Choosing N-representability conditions beyond P, Q and G: 8 electrons in 8 orbitals of the molecule C=CNO

The molecule C₂H₅NO (SMILES C=CNO, with its heavy atoms numbered from the left). Bond lengths in Å: C1–C2 1.32; C2–N 1.39; N–O 1.42. We keep 8 electrons in 8 localized RHF/cc-pVDZ orbitals, and freeze the other 24. Filled in the mean field: 1 = σ(C2–N), 2 = σ(C1–C2), 3 = σ(N–O), 4 = π(C1–C2). Empty: 5 = π*(C1–C2), 6 = σ*(N–O), 7 = σ*(C2–N), 8 = σ*(C1–C2).

H = Σ h_pq E_pq + ½ Σ (pq|rs)(E_pq E_rs − δ_qr E_ps), where E_pq = a_p†a_q + b_p†b_q, and a and b annihilate up and down electrons. Our bounds are for this finite model, defined by these rounded integrals, with h_pq = h_qp, (pq|rs) = (qp|rs) = (rs|pq) and all others zero. Repulsion integrals under 15 were replaced by their mean field. All energies are in millihartree.
h11 = −4124, h22 = −3890, h33 = −3402, h44 = −2939, h55 = −2814, h66 = −2621, h77 = −2991, h88 = −2566, h12 = −106, h13 = −161, h14 = 7, h16 = −76, h17 = −58, h18 = 43, h23 = 34, h26 = 6, h27 = −112, h28 = 231, h34 = −23, h35 = −25, h36 = −331, h37 = 109, h38 = 21, h45 = 305, h46 = −9, h56 = 10, h57 = 22, h58 = 5, h67 = 43, h68 = −63, h78 = 41
(11|11) = 802, (11|22) = 406, (11|33) = 446, (11|44) = 352, (11|55) = 415, (11|66) = 491, (11|77) = 705, (11|88) = 413, (22|22) = 769, (22|33) = 225, (22|44) = 521, (22|55) = 514, (22|66) = 239, (22|77) = 451, (22|88) = 686, (33|33) = 769, (33|44) = 212, (33|55) = 249, (33|66) = 707, (33|77) = 422, (33|88) = 229, (44|44) = 456, (44|55) = 456, (44|66) = 222, (44|77) = 374, (44|88) = 501, (55|55) = 492, (55|66) = 263, (55|77) = 440, (55|88) = 520, (66|66) = 715, (66|77) = 466, (66|88) = 242, (77|77) = 686, (77|88) = 456, (88|88) = 669
(13|13) = 18, (15|15) = 16, (16|16) = 27, (17|17) = 167, (24|24) = 68, (25|25) = 24, (27|27) = 23, (28|28) = 143, (36|36) = 204, (37|37) = 15, (45|45) = 128, (48|48) = 28, (57|57) = 26, (58|58) = 40, (67|67) = 25, (78|78) = 26
(11|17) = −56, (11|27) = 38, (11|28) = −86, (11|36) = 126, (11|37) = −27, (11|45) = −106, (11|56) = 16, (22|17) = 93, (22|18) = −22, (22|26) = 28, (22|36) = 38, (22|37) = −21, (22|46) = −17, (33|13) = 32, (33|16) = 38, (33|17) = −100, (33|26) = −17, (33|27) = 18, (33|28) = −30, (33|35) = 25, (33|36) = −38, (33|38) = −21, (33|45) = −46, (33|46) = 22, (44|17) = 64, (44|36) = 31, (44|37) = −15, (55|17) = 70, (55|28) = −19, (55|36) = 42, (55|37) = −17, (55|45) = −23, (66|13) = 23, (66|16) = 26, (66|17) = −124, (66|26) = −17, (66|27) = 21, (66|28) = −32, (66|35) = 23, (66|38) = −19, (66|45) = −47, (66|46) = 22, (77|17) = −19, (77|27) = 27, (77|28) = −99, (77|36) = 118, (77|37) = −22, (77|45) = −111, (77|56) = 16, (88|17) = 96, (88|26) = 23, (88|36) = 37, (88|37) = −21, (88|46) = −16
(13|16) = 21, (13|17) = −16, (13|67) = −16, (14|57) = −15, (15|57) = 17, (16|67) = −23, (17|28) = −34, (17|36) = −54, (17|45) = −32, (18|78) = 17, (24|57) = −16, (24|58) = 47, (25|48) = 25, (27|78) = −19, (28|45) = 103, (37|67) = 16, (47|57) = −17

How cheaply can we bound the energy E of the lowest singlet to within 0.7? The variational 2-RDM (two-electron reduced density matrix) lower bound, or bootstrap, is a semidefinite program. Its unknowns are the one- and two-body moments (expectation values), and it minimizes ⟨H⟩ under conditions that the true state meets. The moments that it finds, the minimizer, need not be those of any state. They can be taken real, and averaged over spin rotations. We start with the sum rules ⟨N⟩ = 8, ⟨E_pq N⟩ = 8⟨E_pq⟩ and ⟨S²⟩ = 0, and with ⟨O†O⟩ ≥ 0 for every O that removes two electrons (the P condition), adds two (Q) or moves one (G). At each step we try further conditions, going on to larger ones, up to a limit, if none gains much. We shortlist them by their results, and from that list keep the cheapest that meets the target, or else the cheapest that gains at least nine tenths as much as the best.

For orbital 1, say, α1 = a1†a1, β1 = b1†b1, α1′ = 1 − α1, n1 = E11, m1 = 2 − n1, S1 is its spin, and z1, s1 and d1 project on zero, single and double occupation. A configuration lists the number of electrons in each orbital. The upper bound comes from a truncated configuration-interaction (CI) trial state, here multireference CISD (up to two electrons moved from 22220000, 22202000 or 22020200), at −17524.34. Its main configurations, with their weights rounded down, are 22220000 94.5%, 22202000 2.3%, 22020200 1.2%, 21211001 0.69%, 02220020 0.46%, 20220002 0.23%. We build several such states with the help of full CI, which is affordable here, and pick one with a small error. Full CI also guides the search, by showing how much is left to gain. Numbers are computed in floating point unless they are called proved. Proved bounds are rounded outwards. Unproved energies and gains can be off by 1 in their last digit, as we round them so that they add up. Working uses the printed numbers, an expectation value given without working uses the unrounded moments, and a 0 may be a small number rounded.

Step 1. P, Q and G give −17528.80, which leaves a gap of 4.46. We show a few of the moments, rounded, in units of 10⁻⁴. We mostly pick ones that differ a lot from the trial state's, or that a test below depends on.
moment | meaning | trial state | minimizer
z2 | σ(C1–C2) empty | 28 | 40
m1n7 | holes in σ(C2–N) times electrons in σ*(C2–N) | 220 | 283
m2m3 | holes in σ(C1–C2) times holes in σ(N–O) | 3 | 120
m2n6 | holes in σ(C1–C2) times electrons in σ*(N–O) | 4 | 131
S2·S4 | spin correlation of σ(C1–C2) and π(C1–C2) | −31 | −38
S2·S5 | spin correlation of σ(C1–C2) and π*(C1–C2) | 17 | 25
E52E84 | electrons from σ(C1–C2) to π*(C1–C2) and from π(C1–C2) to σ*(C1–C2) | 114 | 7
Against the trial state, the minimizer changes the terms of H that move no electrons by +7.8. Among the others, it saves most on moving two electrons from σ(C1–C2) and π(C1–C2) to π*(C1–C2) and σ*(C1–C2) (−2.4), then a pair from σ(C2–N) to σ*(C2–N) (−1.3), then a pair from σ(C1–C2) to σ*(C1–C2) (−1.2).
With K = n5 + n6 + n7 + n8 electrons excited, ⟨K(K − 1)⟩/⟨K⟩ would be 1 for double excitations alone. It is 1.06 in the trial state and 1.85 in the minimizer, whose excitations come in larger bunches.

Erdahl's T1 condition is ⟨O†O + OO†⟩ ≥ 0 for any sum O of products of three annihilators. The three-body terms cancel. T2 is like T1, but for products of a creator followed by two annihilators. The negative eigenvalues of the whole T1 matrix, over spin orbitals, add up to −1556 in those units, with most weight on products of the orbitals 157 (5%), 167 (4%), 248 (4%) and 136 (4%). Those of T2 add up to −7723, led by 4†17 (2%), 5†45 (2%), 5†17 (2%) and 7†17 (2%).

To find the numbered tests, we scan thousands of simple inequalities at the minimizer, and pick a few that it breaks, favouring short ones with a large estimated gain.

(1) The spin of π*(C1–C2) can couple to σ(C1–C2) only while that holds one electron, and S2·S5 is −¾ in a singlet and ¼ in a triplet. So S2·S5 ≤ ¼ s2.
⟨¼ s2 − S2·S5⟩ = ¼(67) − 25 = −8.25, which is impossible. The trial state gives 1.6. Mixing in 8.25/9.85 ≈ 84% of the trial state would repair it, so alone it can close at most that much of the gap.

(2) The spin of σ(C1–C2) can't pair fully with π(C1–C2) and σ*(C1–C2) at once. They have spin j ≤ 1, and its product with a spin ½ is at least −(j + 1)/2. So S2·(S4 + S8) ≥ −s2.
⟨s2 + S2·S4 + S2·S8⟩ = 67 + (−38) + (−43) = −14, which is impossible. The trial state gives 2.

(3) This tests the amplitude for moving a pair from σ(C2–N) to σ(N–O) with the T1 operators u = a1b1a7, v = a3b3a7 and w = a4b4a7, writing (u,v) for ⟨u†v + vu†⟩.
(u,u) = ⟨α1β1α7 + α1′β1′α7′⟩ = ⟨α7 + α1′β1′ − α1′α7 − β1′α7⟩ = 76 + 68 − 75 − 67 = 2
(v,v) = ⟨α3β3α7 + α3′β3′α7′⟩ = ⟨α7 + α3′β3′ − α3′α7 − β3′α7⟩ = 76 + 131 − 12 − 15 = 180
(w,w) = ⟨α4β4α7 + α4′β4′α7′⟩ = ⟨α7 + α4′β4′ − α4′α7 − β4′α7⟩ = 76 + 272 − 25 − 27 = 296
(u,v) = ⟨a3†b3†b1a1⟩ = 35
(u,w) = ⟨a4†b4†b1a1⟩ = 34
(v,w) = ⟨a4†b4†b3a3⟩ = −2
For O = 12u − 2v − w, (O,O) = 144(2) + 4(180) + 296 − 48(35) − 24(34) + 4(−2) = −1200, which is impossible. The trial state gives 486.

T2′ extends T2 by letting each of its two squares add its own single annihilators, on any of the same orbitals, to O. Braces limit O to some orbitals. Three sets in braces give the orbitals for each of O's three factors. Doublet or quartet limits O to that spin. We can ask that a few orbitals have a positive reduced density matrix, with only the electron numbers and spins that the other orbitals can complete. Its higher moments are new unknowns, shared with any other condition on those orbitals.
A condition's cost is its number of Lagrange multipliers: one for an equation or inequality, and r(r + 1)/2 for each spin block with r rows, which makes 6304 for P, Q and G. Its least eigenvalue is that of its matrix at the current minimizer, in the moments' units, with a row for each distinct product of operators. Its gain is the rise in the bound when we add it and solve again. A density matrix has a row for each allowed state. Higher moments are chosen to make the least eigenvalue as large as possible, even where kept conditions share them.
To search for good orbitals for a type of condition, we estimate the gains of many choices, solve with up to three of the most promising, and list the best. Other candidates may just take the orbitals of a numbered test. In all we solve with 13 conditions, and list 9.
condition | cost | least eigenvalue | gain
(1) alone | 1 | – | 0.06
(3) with any coefficients | 6 | −8.6 | 0.24
T1 on {7}{1,3,4}{1,3,4} | 51 | −9.0 | 0.24
density matrix of {2,4,8} | 105 | −0.75 | 0.47
(2) for every choice of orbitals | 168 | – | 0.16
quartet T1 on {1,2,4,5,6,8} | 210 | −8.3 | 0.17
T1 on {1,5,6,7} | 220 | −12 | 0.50
T2′ on {1,2,7} | 606 | −13 | 0.28
quartet T2 on {1,2,4,5,7} | 1275 | −19 | 0.68
We keep quartet T2 on {1,2,4,5,7}, and the gap falls to 3.78.

Step 2.
moment | meaning | trial state | minimizer
m1n7 | holes in σ(C2–N) times electrons in σ*(C2–N) | 220 | 263
m2n6 | holes in σ(C1–C2) times electrons in σ*(N–O) | 4 | 122
m4n8 | holes in π(C1–C2) times electrons in σ*(C1–C2) | 86 | 123
S4·S8 | spin correlation of π(C1–C2) and σ*(C1–C2) | 17 | 24
E52E84 | electrons from σ(C1–C2) to π*(C1–C2) and from π(C1–C2) to σ*(C1–C2) | 114 | 38
⟨K(K − 1)⟩/⟨K⟩ is 1.71, against 1.06 in the trial state.

The negative eigenvalues of T1 add up to −1239, led by 248 (7%), 167 (6%), 136 (6%) and 356 (5%). Those of T2 add up to −5427, led by 3†17 (2%), 7†36 (2%), 5†28 (2%) and 6†36 (2%).

(4) This tests the amplitude for moving a pair from σ(C2–N) to σ(N–O) with the T1 operators u = a1b1a7, v = a2b2a7 and w = a3b3a7.
(u,u) = ⟨α1β1α7 + α1′β1′α7′⟩ = ⟨α7 + α1′β1′ − α1′α7 − β1′α7⟩ = 73 + 62 − 71 − 60 = 4
(v,v) = ⟨α2β2α7 + α2′β2′α7′⟩ = ⟨α7 + α2′β2′ − α2′α7 − β2′α7⟩ = 73 + 37 − 22 − 22 = 66
(w,w) = ⟨α3β3α7 + α3′β3′α7′⟩ = ⟨α7 + α3′β3′ − α3′α7 − β3′α7⟩ = 73 + 131 − 12 − 15 = 177
(u,v) = ⟨a2†b2†b1a1⟩ = 16
(u,w) = ⟨a3†b3†b1a1⟩ = 35
(v,w) = ⟨a3†b3†b2a2⟩ = 1
For O = 6u − v − w, (O,O) = 36(4) + 66 + 177 − 12(16) − 12(35) + 2(1) = −223, which is impossible. The trial state gives 119.

(5) X = α2′ + α4′ − α8 takes integer values, so X(X − 1) ≥ 0.
⟨½X(X − 1)⟩ = ⟨α8 + α2′α4′ − α2′α8 − α4′α8⟩ = 72 + 13 − 67 − 23 = −5, which is impossible. The trial state gives 0.2.

(6) The spin of π(C1–C2) can couple to σ*(C1–C2) only while that holds one electron. So S4·S8 ≤ ¼ s8.
⟨¼ s8 − S4·S8⟩ = ¼(73) − 24 = −5.75, which is impossible. The trial state gives 1.4.

We solve with 13 conditions, and list 9.
condition | cost | least eigenvalue | gain
(5) alone | 1 | – | 0.07
(6) for every choice of orbitals | 56 | – | 0.05
density matrix of {2,4,8} | 105 | −0.83 | 0.34
quartet T1 on {1,2,4,5,7,8} | 210 | −6.4 | 0.21
T1 on {1,5,6,7} | 220 | −10 | 0.21
quartet T2 on {1,2,4,7,8}†{2,5,8}{4,5,8} | 465 | −8.6 | 0.45
density matrix of {1,2,3,7} | 945 | −0.29 | 0.49
T1 on {2,6,7}{1,2,6,7}{1,3,7,8} | 1312 | −16 | 0.58
T2 on {2,4,5,8}†{2,8}{2,4,5,8} | 1386 | −15 | 0.54
We keep T1 on {2,6,7}{1,2,6,7}{1,3,7,8}, and the gap falls to 3.20.

Step 3.
moment | meaning | trial state | minimizer
d8 | σ*(C1–C2) doubly occupied | 28 | 36
m3m4 | holes in σ(N–O) times holes in π(C1–C2) | 15 | 168
m3n5 | holes in σ(N–O) times electrons in π*(C1–C2) | 15 | 166
S5·S8 | spin correlation of π*(C1–C2) and σ*(C1–C2) | −31 | −40
E82E54 | electrons from σ(C1–C2) to σ*(C1–C2) and from π(C1–C2) to π*(C1–C2) | −1500 | −1576
⟨K(K − 1)⟩/⟨K⟩ is 1.71, against 1.06 in the trial state.

The negative eigenvalues of T1 add up to −1008, led by 248 (9%), 356 (8%), 136 (6%) and 157 (5%). Those of T2 add up to −4458, led by 5†45 (2%), 4†36 (2%), 4†45 (2%) and 5†36 (2%).

(7) W = 8 S2·S8 + 5 S5·S8 vanishes unless σ*(C1–C2) has an unpaired electron. If only orbital 2 has one too, W ≥ −6, and if only 5 has, W ≥ −15/4. If both have, W is 13/4 in the quartet and −27/4 or ¼ in the doublets. So W ≥ −(27/4) s8.
⟨(27/4) s8 + 8 S2·S8 + 5 S5·S8⟩ = (27/4)(73) + 8(−45) + 5(−40) ≈ −67, which is impossible. The trial state gives 13.4. So alone it can close at most 67/80.4 ≈ 83% of the gap.

We solve with 23 conditions, and list 12. From a long list like this one we also drop some at random, but never the best of all.
condition | cost | least eigenvalue | gain
(7) alone | 1 | – | 0.09
T1 on {2,3}{6,8}{3,4,6} | 246 | −19 | 0.16
(7) for every choice of orbitals | 336 | – | 0.14
quartet T2 on {2,7,8}†{2,4,5,6,8}{3,4,5,6,8} | 1035 | −7.4 | 0.32
T2 on {2,4,5,8}†{2,8}{2,4,5,8} | 1386 | −15 | 0.52
T2 on {1,3,4,5,6,8}†{1,6}{3,7} | 1476 | −13 | 0.12
quartet T1 | 1596 | −14 | 0.41
density matrices of {2,4,5,8} and {2,4,6,8} | 1890 | −0.33 | 0.82
T2′ on {2,4,5,8} | 2928 | −18 | 0.58
T1 on {1,2,4,5,6,7,8} | 6958 | −26 | 1.27
T2 on {1,2,4,5,6,8}†{2,4,8}{2,5,7,8} | 8745 | −21 | 0.89
T2′ on {1,2,4,5,6,8}†{2,8}{2,4,5,6,7} | 9741 | −22 | 0.84
We keep T1 on {1,2,4,5,6,7,8}, and the gap falls to 1.93.

Step 4.
moment | meaning | trial state | minimizer
m2n6 | holes in σ(C1–C2) times electrons in σ*(N–O) | 4 | 83
m3n6 | holes in σ(N–O) times electrons in σ*(N–O) | 525 | 542
n6n8 | electrons in σ*(N–O) times electrons in σ*(C1–C2) | 3 | 86
E31² | a pair from σ(C2–N) to σ(N–O) | 28 | 50
E82E54 | electrons from σ(C1–C2) to σ*(C1–C2) and from π(C1–C2) to π*(C1–C2) | −1500 | −1571
Against the trial state, the minimizer changes the terms of H that move no electrons by +4.60. Among the others, it saves most on moving two electrons from σ(C1–C2) and π(C1–C2) to π*(C1–C2) and σ*(C1–C2) (−1.47), then a pair from σ(C2–N) to σ*(C2–N) (−0.67), then a pair from σ(C1–C2) to σ*(C1–C2) (−0.61).
⟨K(K − 1)⟩/⟨K⟩ is 1.45, against 1.06 in the trial state.

The negative eigenvalues of T1 add up to −364, led by 346 (10%), 136 (9%), 157 (8%) and 356 (8%). Those of T2 add up to −1693, led by 6†36 (3%), 5†36 (3%), 1†36 (3%) and 3†17 (3%).

(8) This tests the amplitude for moving a pair from σ(C2–N) to σ(N–O) with the T1 operators u = a3b3a6, v = a1b1a6 and w = a3b3a5.
(u,u) = ⟨α3β3α6 + α3′β3′α6′⟩ = ⟨α6 + α3′β3′ − α3′α6 − β3′α6⟩ = 143 + 130 − 139 − 132 = 2
(v,v) = ⟨α1β1α6 + α1′β1′α6′⟩ = ⟨α6 + α1′β1′ − α1′α6 − β1′α6⟩ = 143 + 55 − 14 − 15 = 169
(w,w) = ⟨α3β3α5 + α3′β3′α5′⟩ = ⟨α5 + α3′β3′ − α3′α5 − β3′α5⟩ = 297 + 130 − 22 − 16 = 389
(u,v) = ⟨a3†b3†b1a1⟩ = 25
(u,w) = ⟨a6†a5 − a6†a5α3′ − a6†a5β3′⟩ = −19 − (−4) − (−4) = −11
(v,w) = 0
For O = 20u − 3v + w, (O,O) = 400(2) + 9(169) + 389 − 120(25) + 40(−11) − 6(0) = −730, which is impossible. The trial state gives 717.

We solve with 9 conditions, and list 6.
condition | cost | least eigenvalue | gain
T1 on {1,3}{1,3}{5,6} | 39 | −2.5 | 0.03
T2′ on {1,3,6,7} | 2928 | −6.1 | 0.16
T2 on {1,3,5,6,7}†{1,3,6}{1,6,7} | 2950 | −16 | 0.13
quartet T2 on {1,3,5,6,7,8}†{1,4,5,6,7}{3,4,5,6,7} | 4095 | −14 | 0.19
quartet T2 on {1,3,4,5,6,7}†{1,3,4,5,6,7,8}{2,3,4,5,6,7,8} | 14196 | −16 | 0.31
all of T1 | 15792 | −18 | 0.43
We keep all of T1, and the gap falls to 1.50.

Step 5.
moment | meaning | trial state | minimizer
m2m3 | holes in σ(C1–C2) times holes in σ(N–O) | 3 | 79
m2n6 | holes in σ(C1–C2) times electrons in σ*(N–O) | 4 | 83
n6n8 | electrons in σ*(N–O) times electrons in σ*(C1–C2) | 3 | 82
E71² | a pair from σ(C2–N) to σ*(C2–N) | −1380 | −1421
E82E54 | electrons from σ(C1–C2) to σ*(C1–C2) and from π(C1–C2) to π*(C1–C2) | −1500 | −1571
⟨K(K − 1)⟩/⟨K⟩ is 1.35, against 1.06 in the trial state.

The negative eigenvalues of T2 add up to −362, led by 6†36 (8%), 5†45 (5%), 3†36 (4%) and 8†28 (4%).

Three-positivity is ⟨O†O⟩ ≥ 0 for every O with terms of degree one and three, with the three-body moments as new unknowns.
We solve with 6 conditions, and list 5.
condition | cost | least eigenvalue | gain
density matrices of {1,2,4,8} and {2,4,5,8} | 1890 | −0.02 | 0.04
T2 on {1,2,4,5,8}†{4,5}{1,2,4,5,7,8} | 6085 | −3.6 | 0.09
three-positivity on {1,2,4,5,8} | 21330 | −6.8 | 0.10
quartet T2 | 25200 | −1.3 | 0.09
T2 on {1,2,3,4,5,6,7,8}†{2,5,7,8}{1,2,4,5,6,8} | 59268 | −8.2 | 0.34
We keep T2 on {1,2,3,4,5,6,7,8}†{2,5,7,8}{1,2,4,5,6,8}, and the gap falls to 1.16.

In one more step we solve with 1 condition, but the one that we would keep narrows the gap by only 6%. We stop without it.

These five additions cost 84605, and fall short of the target. Leaving out each addition in turn would lose 0.00, 0.00, 0.00, 0.33 and 0.34. For comparison, P, Q and G would leave 1.53 with all of T1 at a cost of 15792, or 0.57 with all of T2′ at a cost of 164856.

For the conditions that we kept, the Lagrange multipliers write H as a constant plus terms with nonnegative expectation values (a sum-of-squares certificate, too long to print). Rounding them and the trial state, checking in exact arithmetic and rounding the result outwards proves −17525.50 ≤ E ≤ −17524.33.
Evaluating the certificate in the trial state shows where the remaining gap is, rounded so as to add up: 0.05 in P, 0.05 in Q, 0.58 in G, 0.18 in all of T1 and 0.30 in T2 on {1,2,3,4,5,6,7,8}†{2,5,7,8}{1,2,4,5,6,8}. The other conditions have under 0.01 each. Full CI gives −17524.81, so 0.47 of the gap is the trial state's own error.